Intensity-dependent Rabi model: which of two sectors lies lower

A doublet (σz = ±1, σ₊ = σ₋† = |↑⟩⟨↓|) couples to an untruncated oscillator a. In units of a's quantum,
H = a†a + 2.5σz + 0.1(a√(a†a) + √(a†a)a†)(σ₊ + σ₋).
E₁ is the lowest energy among the states that H connects to |0,↓⟩ (no quanta), and E₂ the same for |0,↑⟩. Enclose E₂ − E₁.

Bounds are rounded outwards (lower ones down, upper ones up), and pivots are rounded down. Gaps come from the printed numbers.

First sector. a√(a†a)σ₊ annihilates |0,↓⟩, and √(a†a)a†σ₊ and √(a†a)a†σ₋ alternately generate |0,↓⟩, |1,↑⟩, |2,↓⟩, |3,↑⟩, |4,↓⟩, …. In this chain d(n) = ⟨n|H|n⟩ and β(n) = ⟨n−1|H|n⟩², counting sites from 0.
|2j,↓⟩: d(2j) = 2j − 2.5, β(2j) = 0.01(2j)².
|2j+1,↑⟩: d(2j+1) = (2j+1) + 2.5 = 2j + 3.5, β(2j+1) = 0.01(2j+1)².
Thus d = −2.5, 3.5, −0.5, 5.5, 1.5, 7.5, 3.5, 9.5, … and β = 0, 0.01, 0.04, 0.09, 0.16, 0.25, 0.36, 0.49, ….

Second sector. a√(a†a)σ₋ annihilates |0,↑⟩, and √(a†a)a†σ₋ and √(a†a)a†σ₊ alternately generate |0,↑⟩, |1,↓⟩, |2,↑⟩, |3,↓⟩, |4,↑⟩, ….
|2j,↑⟩: d(2j) = 2j + 2.5, β(2j) = 0.01(2j)².
|2j+1,↓⟩: d(2j+1) = (2j+1) − 2.5 = 2j − 1.5, β(2j+1) = 0.01(2j+1)².
Thus d = 2.5, −1.5, 4.5, 0.5, 6.5, 2.5, 8.5, 4.5, … and β = 0, 0.01, 0.04, 0.09, 0.16, 0.25, 0.36, 0.49, ….

In the first sector, ψ = (50, −1) has Σψ² = 2501 and Σdψ² = −6250 + 3.5 = −6246.5, and the links subtract 2(50√0.01) ≥ 10, so ⟨H⟩ ≤ (−6246.5 − 10)/2501 ≤ −2.501. For any weight q > 0, a link can lower the energy by at most qψ(n)² + (β/q)ψ(n−1)², by a completed square. So H ≥ diag R, with R(n) = d(n) − q(n) − β(n+1)/q(n+1) and q(0) = 0. In the second sector, q(2j) = 0.625(2j) and q(2j+1) = 0.625(2j+1) give
R(2j) = 2j + 2.5 − 0.625(2j) − 0.016(2j+1) = 0.718j + 2.484,
R(2j+1) = 2j − 1.5 − 0.625(2j+1) − 0.016(2j+2) = 0.718j − 2.157.
Beyond site 3, R(n) ≥ R(5) = −0.721 ≥ x = −1.51, so there the pivots of H − x, eliminated inwards by p(n) = d(n) − x − β(n+1)/p(n+1), are at least q(n). From q(4) = 2.5, rounding down:
p(3): 2.01 − 0.16/2.5 → 1.946
p(2): 6.01 − 0.09/1.946 → 5.963
p(1): 0.01 − 0.04/5.963 → 0.003
p(0): 4.01 − 0.01/0.003 → 0.676
All are positive, so E₂ ≥ −1.51 > −2.501 ≥ E₁.

Conversely, for E₂, ψ = (1, −50, 2) has Σψ² = 2505 and Σdψ² = 2.5 − 3750 + 18 = −3729.5, and the links subtract 2(50√0.01 + 100√0.04) ≥ 50, so ⟨H⟩ ≤ (−3729.5 − 50)/2505 ≤ −1.508. For E₁, q(2j) = 0.8(2j) and q(2j+1) = 0.8(2j+1) give
R(2j) = 2j − 2.5 − 0.8(2j) − 0.0125(2j+1) = 0.375j − 2.5125,
R(2j+1) = 2j + 3.5 − 0.8(2j+1) − 0.0125(2j+2) = 0.375j + 2.675.
Beyond site 3, R(n) ≥ R(4) = −1.7625 ≥ x = −2.503, and from q(4) = 3.2:
p(3): 8.003 − 0.16/3.2 → 7.953
p(2): 2.003 − 0.09/7.953 → 1.991
p(1): 6.003 − 0.04/1.991 → 5.982
p(0): 0.003 − 0.01/5.982 → 0.001
Hence 0.991 ≤ E₂ − E₁ ≤ −1.508 + 2.503 = 0.995.

With more digits, and the two gaps' sum relative to the splitting of about 0.992:
last site kept | E₁ | E₂ | both gaps/splitting | decided | time
1 | [−2.5016732, −2.5016662] | [−1.535, −1.502] | 0.033 | yes | 7 ms
2 | [−2.50167188, −2.50167176] | [−1.509205, −1.509150] | 5.6e-5 | yes | 7 ms
3 | [−2.5016718006, −2.5016718003] | [−1.5092024, −1.5092007] | 1.7e-6 | yes | 8 ms
So 0.9924694 ≤ E₂ − E₁ ≤ 0.9924712 from the last row, against 1 without the coupling. The last row's upper states have ⟨a†a⟩ ≈ 2.85e-4 and ⟨σz⟩ ≈ −0.999, against ⟨a†a⟩ ≈ 1.00 and ⟨σz⟩ ≈ −0.997 (uncertified).

With the couplings scaled by λ:
λ | E₂ − E₁
0.25 | [0.999, 1.000]
0.5 | [0.998, 0.999]
0.75 | [0.995, 0.996]
1 | [0.992, 0.993]
1.25 | [0.988, 0.989]
1.5 | [0.982, 0.983]
2 | [0.969, 0.970]